When do the charges 3 and −4 bind the state (1,2,0)?

An electron in ℝ³ has H = −½Δ − 3/r_A + 4/r_B in atomic units, with A and B fixed R apart. In ξ = (r_A+r_B)/R and η = (r_B−r_A)/R, that state has axial angular momentum m = 0, one node in ξ and 2 nodes in η. We enclose the critical distance R* beyond which its energy E is negative.

Bounds are rounded outwards (lower ones down, upper ones up). Gaps and percentages come from the printed bounds, and the last table's shares are rounded down.

Far apart it is A's n = 4 parabolic state with n₁ = 1 and n₂ = 2, and E ≈ −9/32 + 4/R + 8/R², whose first two terms cancel at R = 128/9. By scaling, a level once bound stays so as R grows. At zero energy, 2r_Ar_B·H splits into X = −∂(ξ²−1)∂ + Rξ and Y = −∂(1−η²)∂ − 7Rη. The state is bound exactly when X's second eigenvalue α and Y's third β have α + β < 0.
Put κ² = 2R and x = κ(ξ−1). Expand in Laguerre functions, f = e^(−x/2) Σ cₖLₖ(x). X is the diagonal κ(2k+1) + κ²/2 + ¼, plus D†D with D = x d/dx + ½. D†D is a sum of squares, Σ ¼[k·cₖ₋₁ − (k+1)cₖ₊₁]². On series Σ (2l+1)uₗPₗ(η) of Legendre polynomials, Y has the form Σ [(2l+1)(l²+l−7R)uₗ² + 7R(l+1)(uₗ−uₗ₊₁)²]. Dropping squares lowers every eigenvalue, setting coefficients to zero raises it, and the negative pivots of Gaussian elimination count a form's negative eigenvalues. Forms are shown rounded, but their pivots come from the exact ones.

Take κ = 5.2, so R = 13.52, and drop the squares that reach k ≥ 4 or l ≥ 12. X − 30 leaves a tail ≥ 30.5 and
−11.03c₀² − 0.63c₁² + 9.77c₂² + 20.17c₃² + 0.25c₁² + 0.25(c₀ − 2c₂)² + 0.25(2c₁ − 3c₃)²,
with the pivots −10.8 (c₀), 0.620 (c₁), 10.8 (c₂), 18.8 (c₃), so α ≥ 30. Y + 30 leaves a tail ≥ 91.3 and this matrix:
l | diagonal | to l+1 | pivot
0 | 30 | −94.64 | 30.0
1 | 96 | −189.3 | −203
2 | 180 | −283.9 | 357
3 | 294 | −378.6 | 68.1
4 | 450 | −473.2 | −1654
5 | 660 | −567.8 | 795
6 | 936 | −662.5 | 531
7 | 1290 | −757.1 | 463
8 | 1734 | −851.8 | 496
9 | 2280 | −946.4 | 816
10 | 2940 | −1041 | 1843
11 | 2590 | – | 2002
With 2 negative pivots, β ≥ −30, so R* ≥ 13.52.

Take κ = 5.4, so R = 14.58, and zero the coefficients with k ≥ 4 or l ≥ 12. X − 33 leaves the form
−12.77c₀² − 1.97c₁² + 8.83c₂² + 19.63c₃² + 0.25c₁² + 0.25(c₀ − 2c₂)² + 0.25(2c₁ − 3c₃)² + 0.25(3c₂)² + 0.25(4c₃)²,
with the pivots −12.5 (c₀), −0.720 (c₁), 12.1 (c₂), 29.0 (c₃), so α < 33. Y + 33 leaves this matrix:
l | diagonal | to l+1 | pivot
0 | 33 | −102.1 | 33.0
1 | 105 | −204.1 | −211
2 | 195 | −306.2 | 393
3 | 315 | −408.2 | 76.3
4 | 477 | −510.3 | −1706
5 | 693 | −612.4 | 846
6 | 975 | −714.4 | 532
7 | 1335 | −816.5 | 375
8 | 1785 | −918.5 | 6.40
9 | 2337 | −1021 | −129427
10 | 3003 | −1123 | 3011
11 | 3795 | – | 3376
With 3 negative pivots, β < −33, so R* < 14.58.

With R tuned, longer cuts close in on R*:
Laguerre terms | Legendre terms | R* ≥ | R* < | gap/R* | time
3 | 4 | 5.21 | none | – | 4 ms
3 | 6 | 9.2 | 78.0 | 496% | 5 ms
3 | 8 | 11.9 | 15.7 | 27% | 5 ms
3 | 10 | 13.32 | 13.98 | 4.8% | 5 ms
4 | 12 | 13.856 | 13.867 | 0.079% | 6 ms
6 | 14 | 13.86500 | 13.86513 | 0.00094% | 8 ms
9 | 16 | 13.8651113 | 13.8651139 | 1.9×10⁻⁵% | 10 ms
The estimate 128/9 was 2.6% too large.

Past 13.9, separation at E < 0 encloses the energy:
R | E | share of −9/32, at least | large-R series
15 | [−0.0156, −0.0155] | 5.5% | 0.0210
18 | [−0.0530, −0.0529] | 18% | −0.0343
22 | [−0.0919, −0.0918] | 32% | −0.0829
28 | [−0.132, −0.131] | 46% | −0.128
42 | [−0.183, −0.182] | 64% | −0.181
69 | [−0.222, −0.221] | 78% | −0.222